The bottom of a frustrated band on an infinite decorated chain of four sites per cell

The operator cᵢ† puts a particle on site i. H is the sum of h over all shifts of the site numbers by multiples of 4. Enclose the lowest one-particle energy E₀ for
  (a) h = (c₁†c₂ + c₁†c₃ + c₂†c₄ − c₂†c₆ + c₃†c₇ − c₄†c₅ − c₄†c₆ − c₄†c₇ + h.c.) − c₁†c₁ − c₄†c₄
  (b) h = (c₁†c₂ + c₁†c₃ + c₂†c₄ + c₂†c₆ − c₃†c₇ + c₄†c₅ − c₄†c₆ + c₄†c₇ + h.c.) + 2c₂†c₂ − c₃†c₃ − c₄†c₄
  (c) h = (c₁†c₂ + c₁†c₃ + c₂†c₄ + c₂†c₆ − 2c₃†c₇ + c₄†c₅ + c₄†c₆ + c₄†c₇ + h.c.) − c₁†c₁ − c₂†c₂ + 2c₃†c₃
  (d) h = (c₁†c₂ − 2c₁†c₃ − 2c₂†c₄ − 2c₂†c₆ − c₃†c₇ + c₄†c₅ − c₄†c₆ − c₄†c₇ + h.c.) + c₁†c₁ − c₂†c₂ + 2c₃†c₃ + c₄†c₄

Bounds are rounded outwards (lower ones down, upper ones up). Percentages come from the rounded numbers as printed.

(a) For amplitudes that gain a phase z = exp(ik) per cell, H becomes
  [−1, 1, 1, −z⁻¹]
  [1, −z − z⁻¹, 0, 1 − z⁻¹]
  [1, 0, z + z⁻¹, −z⁻¹]
  [−z, 1 − z, −z, −1]
Making every hopping negative can only lower E₀, as replacing ψ by |ψ| shows. The least ratio Hψ/ψ of any positive ψ is then a lower bound (Barta). With all hoppings negative and z = 1, (3, 4, 3, 4) goes to (−14, −19, −13, −18), so E₀ ≥ −19/4 = −4.75.

With the true signs, and x = cos k in [−1, 1], the leading minors of H + 3 are
  2
  −4x + 5 ≥ 1, least at x = 1
  −8x² + 12 ≥ 4, least at x = −1
  −8x² + 2x + 10 ≥ 0, least at x = −1
The last is never negative and the others are positive, so by Sylvester's criterion E₀ ≥ −3. The determinant reaches 0. The bounds meet, so E₀ = −3.

(b) Now H(z) is
  [0, 1, 1, z⁻¹]
  [1, 2 + z + z⁻¹, 0, 1 − z⁻¹]
  [1, 0, −1 − z − z⁻¹, z⁻¹]
  [z, 1 − z, z, −1]
With all hoppings negative and z = 1, (4, 4, 7, 6) goes to (−17, −16, −31, −25), so E₀ ≥ −31/7 ≥ −4.43.

With the true signs, the leading minors of H + 3.6 are
  3.6
  7.2x + 19.16 ≥ 11.96, least at x = −1
  −14.4x² − 21.6x + 44.216 ≥ 8.216, least at x = 1
  −51.84x² − 15.04x + 72.5216 ≥ 5.6416, least at x = 1
So E₀ ≥ −3.6. But det(H + 3.5) = −49x² − 13x + 60.8125 is −1.1875 at x = 1, so a level lies below −3.5.

Hence −3.6 ≤ E₀ ≤ −3.5, a gap of 2.9% of the upper bound's depth below the spectrum's mean (at 0). Numerically (uncertified) E₀ ≈ −3.5187, so the lower bound has 81% of the slack.

(c) Now H(z) is
  [−1, 1, 1, z⁻¹]
  [1, −1 + z + z⁻¹, 0, 1 + z⁻¹]
  [1, 0, 2 − 2z − 2z⁻¹, z⁻¹]
  [z, 1 + z, z, 0]
With all hoppings negative and z = 1, (5, 9, 4, 6) goes to (−24, −44, −19, −27), so E₀ ≥ −44/9 ≥ −4.89.

With the true signs, the leading minors of H + 3.5 are
  2.5
  5x + 5.25 ≥ 0.25, least at x = −1
  −20x² + 4.5x + 26.375 ≥ 1.875, least at x = −1
  −50x² + 9.25x + 61.8125 ≥ 2.5625, least at x = −1
So E₀ ≥ −3.5. But det(H + 3.4) = −46.08x² + 10.672x + 51.1936 is −5.5584 at x = −1, so a level lies below −3.4.

Hence −3.5 ≤ E₀ ≤ −3.4, a gap of 2.9% of the upper bound's depth below the spectrum's mean (at 0). Numerically E₀ ≈ −3.4702, so the upper bound has 70% of the slack.

(d) Now H(z) is
  [1, 1, −2, z⁻¹]
  [1, −1 − 2z − 2z⁻¹, 0, −2 − z⁻¹]
  [−2, 0, 2 − z − z⁻¹, −z⁻¹]
  [z, −2 − z, −z, 1]
With all hoppings negative and z = 1, (2, 6, 2, 3) goes to (−11, −41, −7, −19), so E₀ ≥ −41/6 ≥ −6.84.

With the true signs, the leading minors of H + 6.5 are
  7.5
  −30x + 40.25 ≥ 10.25, least at x = 1
  60x² − 319.5x + 320.125 ≥ 60.625, least at x = 1
  510x² − 2523.25x + 2024.1875 ≥ 10.9375, least at x = 1
So E₀ ≥ −6.5. But det(H + 6.4) = 497.28x² − 2420.384x + 1895.5936 is −27.5104 at x = 1, so a level lies below −6.4.

Hence −6.5 ≤ E₀ ≤ −6.4, a gap of 1.4% of the upper bound's depth below the spectrum's mean (at 3/4). Numerically E₀ ≈ −6.4724, so the upper bound has 72% of the slack.